A nuclear rotor with a frozen quasiparticle at spin 17/2: bounds from sums of squares

A rigid core with rotational constants a_k = 12, 4, 3 carries a fixed angular momentum j = (0, 0, 11/2). Its energy is Σ a_k (S_k − j_k)², less the constant 90.75. On the 18 states of S = 17/2, with [S_x, S_y] = iS_z,
H = 12 S_x² + 4 S_y² + 3 S_z² − 33 S_z.
Bound the lowest eigenvalue E.

Bounds are rounded outwards (lower ones down, upper ones up). Gaps and percentages come from the printed numbers, unless stated otherwise.

A coherent state along the unit vector n has ⟨S_x²⟩ = 68 n_x² + 4.25, so ⟨H⟩ = 816 n_x² + 272 n_y² + 204 n_z² − 280.5 n_z + 80.75. At n = (0, 0, 1), E ≤ 4.3. At the unrounded minimum the curvatures of ⟨H⟩/S are 49.00 and 177.0, so harmonic fluctuations would lower its 4.25 by (√177.0 − √49.00)²/4, to −5.69 (uncertified). With m the projection on the unrounded best n, the states m = 15/2 and 13/2 lie 113 and 216 above m = 17/2, and |⟨17/2|H|13/2⟩| ≈ 46.6. Mixing m ≥ 13/2 gives E ≤ −5.39, m ≥ 9/2 gives E ≤ −6.53 and m ≥ 1/2 gives E ≤ −6.66.

Berezin–Lieb. H is an integral over coherent-state projectors, which resolve the identity, of a function found by S_x → 9.5 n_x and S_x² → 9.5·10 n_x² − 4.75. So E is at least that function's minimum on the sphere. The function is 1140 n_x² + 380 n_y² + 285 n_z² − 313.5 n_z − 90.25. Adding −128.25 (n² − 1) and completing squares, E ≥ −90.25 + 128.25 − 156.75²/156.75 ≥ −118.8.

Real squares. Adding −1.2 times the Casimir S_x² + S_y² + S_z² = 80.75 gives H − 96.9 = 10.8 S_x² + 2.8 S_y² + 1.8 S_z² − 33 S_z. Completing each square, E ≥ 96.9 − 16.5²/1.8 ≥ −54.4. Equality would need the sharp values S_x = 0, S_y = 0 and S_z ≈ 9.17, against ΔS_x ΔS_y ≥ |⟨S_z⟩|/2 ≈ 4.585.

Complex squares are positive too, and bring in the commutators:
A = 10.65 S_x + 5.31 iS_y, A†A = 113.4225 S_x² + 28.1961 S_y² − 56.5515 S_z,
B = 1.65 S_z − 13.845, B†B = 2.7225 S_z² − 45.6885 S_z + 191.684025.
With −1.35 times the Casimir,
H − 109.0125 = 10.65 S_x² + 2.65 S_y² + 1.65 S_z² − 33 S_z = A†A/10.65 + B†B/1.65 + r S_y² − 13.845²/1.65,
where r = 2.65 − 5.31²/10.65 ≈ 0.0025 > 0. So E ≥ 109.0125 − 13.845²/1.65 ≥ −7.16.

Diagonalization gives E ≤ −6.6669, which is about 10.9 below the best coherent state's 4.25. Gaps are shares of that 10.9. The ground state's unrounded moments give ⟨A†A/10.65⟩ ≈ 0.032, ⟨B†B/1.65⟩ ≈ 0.44 and ⟨r S_y²⟩ ≈ 0.020. The harmonic estimate is too high by 9.0%. The best sums of squares of polynomials of degree d in the spin give these bounds, beside the (uncertified) moments of their dual solutions. Each row has its own certificate, which isn't printed, so d = 1 can beat the rounded squares above.
d | operators | E ≥ | gap | ⟨S_x²⟩ | ⟨S_y²⟩ | ⟨S_z²⟩ | ⟨S_z⟩ | time
1 | 4 | −7.1387 | 4.3% | 2.09 | 8.40 | 70.26 | 8.38 | 20 ms
2 | 9 | −6.6672 | 0.0028% | 2.16 | 8.11 | 70.47 | 8.38 | 60 ms
exact | – | −6.6670 | – | 2.16 | 8.11 | 70.47 | 8.38 | –

For other spins, with the linear terms multiplied by S/8.5, the energy, that scale and each method's gap are below. The row S = 17/2 uses the figures above, and the others unrounded ones.
S | E ≤ | scale | Berezin–Lieb | real squares | d = 1 | d = 2
2 | 9.8 | 2.71 | 1108% | 397% | 16% | 0.67%
4 | 12.7 | 5.22 | 1060% | 424% | 8.8% | 0.039%
17/2 | −6.6 | 10.9 | 1029% | 438% | 4.3% | 0.0028%
17 | −140.6 | 21.7 | 1011% | 442% | 2.2% | ≤0.01%
34 | −791.2 | 43.3 | 1003% | 445% | 1.1% | ≤0.01%